4 to 35 fermions held together by a Coulomb-plus-linear potential

N identical fermions move in the three-dimensional continuum at zero total momentum, with H = Σpᵢ²/2m + Σv(rᵢⱼ) over all pairs and v(r) = r − 0.5/r. Units are ħ = m = 1. All have the same spin. Bound the bottom E of the spectrum for N = 4, 6, 10 and 35.

Bounds are rounded outwards (lower ones down, upper ones up), with each boson energy in the summary rounded up. Gaps come from the printed numbers.

Pairs. At zero total momentum H is the sum over pairs of ap² + v with a = 2/N (Hall–Post), so an even pair is above that operator's lowest even level, and an odd pair above its lowest odd one. Here every pair is odd.
Stars. H is also half the sum, over each choice of a central particle, of the others moving independently around it in ap² + v with a = 1/(N − 1) (Lévy-Leblond). They must fill its levels by Pauli's rule. Let Fₙ be the sum of the lowest n states; labels such as 1p count the levels within a partial wave. A spin state with n particles then contributes [(N − n)Fₙ + nFₙ₋₁]/2.
Upper bounds come from determinants of oscillator orbitals, the lowest being exp(−r²/2s), filled in the order x, y, z, xx, xy, xz, yy, …. With Q quanta, their internal kinetic energy is (Q + (3/2)(N − 1))/2s, and their potential energy is a sum of Talmi integrals Iₖ, the means of v in the densities r²ᵏ exp(−r²/2s). As v is concave in r², any tangent α + λr² lies above it, and that solvable problem bounds E from the same side (envelope theory).

N = 4. At a = 1/2 the even and odd levels are at least 1.278 and 2.333. So E ≥ 6 × 2.333 ≥ 13.99. At a = 1/3 the lowest states are at or above 0.939 (1s) and 1.943 (1p ×3), so E ≥ 2 F₃ = 2 × 4.825 ≥ 9.65. The determinant has Q = 3 and ⟨H⟩ = 3.75/s + 6I₁. At s = 0.621, I₀, I₁, … ≈ 0.75127, 1.3392, so ⟨H⟩ ≈ 6.04 + 8.04 and E ≤ 14.08. The tangent at r = 1.75 has α ≈ 0.4464 and λ ≈ 0.3324, so E ≤ 6α + 7.5√(8λ) ≤ 14.91.

N = 6. At a = 1/3 the even and odd levels are at least 0.939 and 1.943. So E ≥ 15 × 1.943 ≥ 29.14. At a = 1/5 the lowest states are at or above 0.514 (1s), 1.497 (1p ×3) and 1.854 (2s), so E ≥ 3 F₅ = 3 × 6.859 ≥ 20.57. The determinant has Q = 7 and ⟨H⟩ = 7.25/s + (29/2)I₁ − 5I₂ + (11/2)I₃. At s = 0.493, I₀, I₁, … ≈ 0.5523, 1.115, 1.490, 1.789, so ⟨H⟩ ≈ 14.71 + 18.56 and E ≤ 33.27. The tangent at r = 1.68 has α ≈ 0.3936 and λ ≈ 0.3503, so E ≤ 15α + 14.5√(12λ) ≤ 35.64.

N = 10. At a = 1/5 the even and odd levels are at least 0.514 and 1.497. So E ≥ 45 × 1.497 ≥ 67.36. At a = 1/9 the lowest states are at or above −0.016 (1s), 1.027 (1p ×3), 1.291 (2s) and 1.615 (1d ×5), so E ≥ 5 F₉ = 5 × 10.816 ≥ 54.08. The determinant has Q = 15 and ⟨H⟩ = 14.25/s + (165/4)I₁ − (45/2)I₂ + (105/4)I₃. At s = 0.349, I₀, I₁, … ≈ 0.26742, 0.80676, 1.1482, 1.4151, so ⟨H⟩ ≈ 40.831 + 44.591 and E ≤ 85.43. The tangent at r = 1.48 has α ≈ 0.23324 and λ ≈ 0.41496, so E ≤ 45α + 28.5√(20λ) ≤ 92.60.

N = 35. At a = 2/35 the even and odd levels are at least −0.7767 and 0.5137. So E ≥ 595 × 0.5137 ≥ 305.6. At a = 1/34 the lowest states are at or above −1.9530 (1s), −0.0396 (1p ×3), 0.0658 (2s), 0.5864 (1d ×5), 0.7349 (2p ×3), 0.8343 (3s), 0.9916 (1f ×7), 1.1464 (2d ×5), 1.2829 (3p ×3) and 1.3131 (1g ×9), so E ≥ 17.5 F₃₄ = 17.5 × 27.0524 ≥ 473.4. The determinant has Q = 105 and ⟨H⟩ = 78/s + ⟨V⟩. At s = 0.158, ⟨H⟩ ≈ 493.7 + 358.5 and E ≤ 852.2. The tangent at r = 1.22 has α ≈ −0.004754 and λ ≈ 0.5475, so E ≤ 595α + 156√(70λ) ≤ 963.0.

Summary. The first bound puts every pair in the even level. The gap is between the best lower bound and the upper one, relative to the trial state's kinetic energy.
N | no Pauli rule | parity | stars | upper bound | gap
4 | 7.66 | 13.99 | 9.65 | 14.08 | 1.5% (parity)
6 | 14.08 | 29.14 | 20.57 | 33.27 | 28% (parity)
10 | 23.13 | 67.36 | 54.08 | 85.43 | 44% (parity)
35 | −462.2 | 305.6 | 473.4 | 852.2 | 77% (stars)
Subtracting the energy of a Gaussian state of as many bosons proves that antisymmetry costs at least 13.99 − 7.86 = 6.13 for N = 4, 29.14 − 14.68 = 14.46 for N = 6, 67.36 − 25.64 = 41.72 for N = 10 and 473.4 + 362.6 = 836.0 for N = 35.